Lower bounds from spin-reflection positivity for [10]annulene in the extended Hubbard model

The molecule is C₁₀H₁₀, with the SMILES C1=CC=CC=CC=CC=C1. Its 10 carbons, numbered in that order, have one π orbital each, and the 10 bonds are 1–2–…–10 and 1–10. The Hamiltonian is H = −t Σ hᵢⱼ + U Σ nᵢ↑nᵢ↓ + V Σ (nᵢ − 1)(nⱼ − 1), where hᵢⱼ = Σσ (c†ᵢσ cⱼσ + h.c.) hops along a bond. Here t = 1, U = 4 and V = 1 on the bonds, so energies are in units of t.

E(M) is the lowest energy of this finite lattice model with 10 π electrons and Sᶻ = M, that is, with total spin at least M. We certify these energies and the spin gap.

Bounds are rounded outwards (lower ones down, upper ones up, after a tiny safety margin that can shift even round values), unless marked ≈. Differences and percentages come from the printed numbers, and errors marked < are rounded up.

Atoms 1, 3, 5, 7 and 9 form one sublattice, against five in the other, and we start from half the difference, M = 0. Exchange particles and holes for the down spins, with a sign on one sublattice. A state becomes a 252×252 matrix W, indexed by the occupations a of five up electrons and b of five down holes. H acts as L(W) = TW + WT + D∘W, where T is the spinless hopping, ∘ multiplies entries, and D(a, b) = ½Σᵢⱼ Vᵢⱼ(aᵢ − bᵢ)(aⱼ − bⱼ) with Vᵢᵢ = 4. Moving one electron from atom 1 to 2 costs D = 4 − 1 = 3. The matrix V has no eigenvalue below 1.99, so the cross term −a·Vb is minus a Gram matrix.

Replacing a Hermitian W by |W| can't raise that term and changes no other, so some lowest state has W₀ ⪰ 0 (Lieb). If W ≻ 0 and L(W) ⪰ eW, then E(0) tr(W₀W) = tr(W₀L(W)) ≥ e tr(W₀W). This matrix form of Barta's bound needs only 252×252 factorizations for 63,504 amplitudes. The Hückel levels are ±2, ±1.618 (twice) and ±0.618 (twice). W = 1 has L(W) = 2T, so the lowest five give e ≈ 2×(−6.472) = −12.944. The best determinant found gives −5.82760 and a converged Lanczos vector −6.87881. Errors below are measured from the latter, as shares of the correlation energy between the two, 1.05121.

The matrix exp(−βT) is a projected spin-density-wave state, and multiplying its entries by exp(−gD), a Jastrow factor, keeps it positive. With tr W² = 1 and δ = 10⁻⁷ added to the diagonal, the largest e and the Rayleigh quotient bracket E(0) (a dash is below −100):

β | g = 0 | g = 0.05 | g = 0.1 | g = 0.2 | g = 0.3
0.3 | [−9.0, −4.7] | [−9.4, −4.3] | [−9.7, −3.9] | [−10.4, −3.1] | [−10.9, −2.4]
0.5 | [−9.5, −5.95] | [−8.2, −5.7] | [−8.5, −5.4] | [−9.3, −4.5] | [−10.0, −3.7]
0.7 | [−31, −6.22] | [−11.8, −6.31] | [−7.73, −6.20] | [−8.5, −5.5] | [−9.3, −4.6]
1.5 | [–, −5.5] | [−49, −6.21] | [−20, −6.61] | [−8.6, −6.77] | [−8.3, −6.24]
3 | [–, −5.1] | [−66, −5.8] | [−31, −6.29] | [−16.6, −6.68] | [−11.9, −6.43]
10 | [–, −5.0] | [−91, −5.7] | [−51, −6.21] | [−28, −6.62] | [−20, −6.41]

The best lower bound here, at β = 0.7 and g = 0.1, errs by 81%, and the best upper bound, at β = 1.5 and g = 0.2, by 10%. Lanczos vectors grown from W = 1 needn't be positive, so δ is tuned for their lower bounds.

steps | least eigenvalue of W | δ | E(0) ≥ | error | E(0) ≤ | error
4 | −0.03 | 0.1 | −9.02 | 204% | −5.815 | 101%
8 | −0.005 | 0.1 | −8.19 | 125% | −6.818 | 5.8%
12 | −2×10⁻⁴ | 0.003 | −7.34 | 44% | −6.8763 | 0.24%
16 | −4×10⁻⁵ | 0.001 | −6.954 | 7.2% | −6.87875 | 0.0057%
24 | 4×10⁻⁵ | 10⁻⁵ | −6.8809 | 0.20% | −6.87881 | <0.0010%

After 54 Lanczos steps, W's eigenvalues begin 0.791, 0.325, 0.173, 0.159 and 0.159. With δ = 10⁻⁷ it proves −6.87883 ≤ E(0) ≤ −6.87881, in 0.3 s. Other sectors go the same way.

M | size of W | free electrons | E(M) ≥ | E(M) ≤ | E(M) − E(M − 1)
0 | 252 | −12.944 | −6.8789 | −6.8788 | –
1 | 210 | −11.708 | −6.3683 | −6.3682 | [0.5105, 0.5107]
2 | 120 | −10.472 | −5.3459 | −5.3458 | [1.0223, 1.0225]
3 | 45 | −7.236 | −3.7484 | −3.7483 | [1.5974, 1.5976]
4 | 10 | −4.000 | −1.9281 | −1.9280 | [1.8202, 1.8204]
5 | 1 | 0.000 | 0.0000 | 0.0000 | [1.9280, 1.9281]

So the ground state is a singlet, and the lowest state of higher spin is 0.5105 to 0.5107 above it, against 1.236 for free electrons.